Classical Heisenberg spins on the stacked honeycomb lattice, with J₁, J₂, J₃′ and J₄

The infinite stacked honeycomb lattice consists of the integer points (x, y, z) with x − y not divisible by 3, with metric R² = x² + xy + y² + 2z². Each site has a classical unit vector S in three dimensions, and H = Σ J Sᵢ·Sⱼ, counting each pair once, with couplings labelled by symmetry class.

class | R² | example | pairs per site
1 | 1 | (1,0,0) to (0,1,0) | 3/2
2 | 2 | (1,0,0) to (1,0,1) | 1
3′ | 3 | (2,0,0) to (0,1,0), Δz = 0 | 3
4 | 4 | (−1,0,0) to (1,0,0) | 3/2

Bound the ground-state energy per site, E₀, for (J₁, J₂, J₃′, J₄) = (4, 1, 2, 1), (−5, −3, 3, −5), (5, −3, 1, 3) and (−3, 2, −1, 3).

The Luttinger–Tisza method relaxes |S| = 1 on every site to ⟨|S|²⟩ = 1 on average. The energy is then a quadratic form in Fourier modes, so E₀ ≥ min λ(k), where λ is the lowest eigenvalue of Λ = ½ Σ J e^(ik·r), summed over the separations r from one sublattice to another. Here k·r = ux + vy + wz, and the sublattices are those of (0,1,0) and (1,0,0). The nonzero upper entries are
Λ₁₁ = Λ₂₂ = J₂ cos w + J₃′(cos(2u−v) + cos(u+v) + cos(u−2v))
Λ₁₂ = (1/2)J₁(e^(i(u−v)) + e^(iv) + e^(−iu)) + (1/2)J₄(e^(2iu) + e^(−2iv) + e^(i(−2u+2v)))

Symmetric points of the zone, with some exact eigenvalues, are:
k₁ = (0°, 0°, 0°): (2J₂ + 6J₃′ − 3J₁ − 3J₄)/2, (3J₁ + 2J₂ + 6J₃′ + 3J₄)/2
k₂ = (120°, 0°, 0°): (2J₂ − 3J₃′)/2 (×2)
k₃ = (−60°, 60°, 0°): (J₁ + 2J₂ − 2J₃′ − 3J₄)/2, (2J₂ + 3J₄ − J₁ − 2J₃′)/2
k₄ = (0°, 0°, 180°): (6J₃′ − 3J₁ − 2J₂ − 3J₄)/2, (3J₁ − 2J₂ + 6J₃′ + 3J₄)/2
k₅ = (120°, 0°, 180°): (−2J₂ − 3J₃′)/2 (×2)
k₆ = (120°, 60°, 180°): (J₁ − 2J₂ − 2J₃′ − 3J₄)/2, (3J₄ − J₁ − 2J₂ − 2J₃′)/2

For (4, 1, 2, 1), in terms of each class's mean C = ⟨Sᵢ·Sⱼ⟩, the energy per site is E = 6C₁ + C₂ + 6C₃′ + (3/2)C₄ ≥ −29/2. A squared sum of the spins a, b, c, … of a cluster is never negative, and averaging it over the cluster's symmetry images constrains these means. Brackets give the classes of its pairs.
On the centred triangle a (1,−1,0), b (1,0,0), c (2,0,0), d (0,1,0) [ab, bc, bd in class 1; ac, ad, cd in 3′], ⟨|a + b + c + d|²⟩ = 4 + 6C₁ + 6C₃′, so L₁ = 2 + 3C₁ + 3C₃′ ≥ 0.
On the regular hexagon a (1,0,0), b (2,0,0), c (0,1,0), d (2,1,0), e (0,2,0), f (1,2,0) [ab, ac, bd, ce, df, ef in 1; ad, ae, bc, bf, cf, de in 3′; af, be, cd in 4], ⟨|a + b + c + d + e + f|²⟩ = 6 + 12C₁ + 12C₃′ + 6C₄, so L₂ = 1 + 2C₁ + 2C₃′ + C₄ ≥ 0. So E + 9/2 = L₁ + (3/2)L₂ + (1 + C₂) ≥ 0.
In floating point, λ = −1/2, −2, −3/2, −5/2, −4, −7/2 at the symmetric points. The least found is −9/2, at k = (90°, 0°, 180°).
Coplanar spins at azimuth k·r + φ on the site at r (one φ for each sublattice), with k = (90°, 0°, 180°), φ = (0°, 180°), all at polar angle 90° (as whenever none is given), have C = (−1/3, −1, −1/3, 1/3) and E = −9/2. So E₀ = −9/2. Relative to the size of the upper bound, the gaps were 222% (bonds) and 0 (squares). The lower bound used only ⟨|S|²⟩ = 1, so it holds for every mode. The uniform mode has eigenvalue 29/2, so at magnetization M, E ≥ −9/2 + 19M², and a field h ≥ 38, which adds −hM, saturates the spins.

For (−5, −3, 3, −5), E = −(15/2)C₁ − 3C₂ + 9C₃′ − (15/2)C₄ ≥ −27.
On the sites of L₂, ⟨|a − b − c + d + e − f|²⟩ = 6 − 12C₁ + 12C₃′ − 6C₄, so L₃ = 1 − 2C₁ + 2C₃′ − C₄ ≥ 0. So E + 11 = (1/4)L₁ + (33/8)L₃ + 3(1 − C₂) + (27/8)(1 − C₄) ≥ 0.
Here λ = −9, −15/2, −11, −3, −3/2, −5 at the symmetric points. The least found is −11, at k₃.
Collinear spins with k = (−60°, 60°, 0°), φ = (0°, 120°) have C = (−1/3, 1, −1/3, 1) and E = −11. So E₀ = −11. The gaps were 145% (bonds) and 0 (squares).

For (5, −3, 1, 3), E = (15/2)C₁ − 3C₂ + 3C₃′ + (9/2)C₄ ≥ −18. Better, E + 12 = (3/2)L₂ + (9/2)(1 + C₁) + 3(1 − C₂) + 3(1 + C₄) ≥ 0.
Here λ = −12, −9/2, −6, −6, 3/2, 0 at the symmetric points. The least found is −12, at k₁.
Collinear spins with k = (0°, 0°, 0°), φ = (0°, 180°) have C = (−1, 1, 1, −1) and E = −12. So E₀ = −12. The gaps were 50% (bonds) and 0 (squares).

For (−3, 2, −1, 3), E = −(9/2)C₁ + 2C₂ − 3C₃′ + (9/2)C₄ ≥ −14.
On the rectangle a (0,−1,0), b (−1,0,0), c (1,0,0), d (0,1,0) [ab, cd in 1; ac, bd in 3′; ad, bc in 4], ⟨|a − b − c + d|²⟩ = 4 − 4C₁ − 4C₃′ + 4C₄, so L₄ = 1 − C₁ − C₃′ + C₄ ≥ 0.
On the sites of L₁, ⟨|a − b + c + d|²⟩ = 4 − 6C₁ + 6C₃′, so L₅ = 2 − 3C₁ + 3C₃′ ≥ 0. So E + 7 = (15/4)L₄ + (1/4)L₅ + 2(1 + C₂) + (3/4)(1 + C₄) ≥ 0.
Here λ = −1, 7/2, −3, −5, −1/2, −7 at the symmetric points. The least found is −7, at k₆.
Collinear spins with k = (120°, 60°, 180°), φ = (0°, −60°) have C = (1/3, −1, −1/3, −1) and E = −7. So E₀ = −7. The gaps were 100% (bonds) and 0 (squares).